Ground-state positivity for a compass model on a hexagon

Each site has a spin ½ with Pauli matrices X, Y, Z, and a string is a product of these. Without a trial state, bound ⟨O⟩ from below in every ground state, for
  H = X₁X₂ + Z₁Z₆ + Z₂Z₃ + X₃X₄ + Z₄Z₅ + X₅X₆
    O = −X₃X₄

Lower bounds are rounded down. Percentages come from the rounded numbers as printed.

No operator A can lower a ground state's energy E₀, so ⟨A†[H, A]⟩ = ⟨A†(H − E₀)A⟩ ≥ 0. Write Re for the Hermitian part. Squares have nonnegative means in any state. Take
  A₁ = 2Z₃ + iY₃X₄
    [H, A₁] = 2Z₂X₃X₄ − 4iY₃X₄ − 2Z₃ − 2Y₃Y₄Z₅
    Re(A₁†[H, A₁]) = −8 − 2Z₂Z₃ − 10X₃X₄ − 2Z₄Z₅
  A₂ = 9Y₃ − 4iZ₃X₄ + 4iZ₂X₃ + 4Y₃Z₄Z₅
    A₂†A₂ = 129 + 72X₃X₄ + 72Z₂Z₃ + 72Z₄Z₅ + 32Z₂Z₃Z₄Z₅
Let W = 36Re(A₁†[H, A₁]) + A₂†A₂, and compare it with O term by term:
operator | coefficient in W | in 288·O
X₃X₄ | 36·(−10) + 72 = −288 | −288
Z₂Z₃ | 36·(−2) + 72 = 0 | 0
Z₄Z₅ | 36·(−2) + 72 = 0 | 0
Z₂Z₃Z₄Z₅ | 32 | 0
1 | 36·(−8) + 129 = −159 | 0
So 288·O = W + 159 − 32Z₂Z₃Z₄Z₅. As ⟨W⟩ ≥ 0 and no string's mean exceeds 1 in size, ⟨O⟩ ≥ (159 − 32)/288 = 127/288 ≥ 0.4409.

Numerically (uncertified) the least mean is 0.667, of which the bound proves 66%.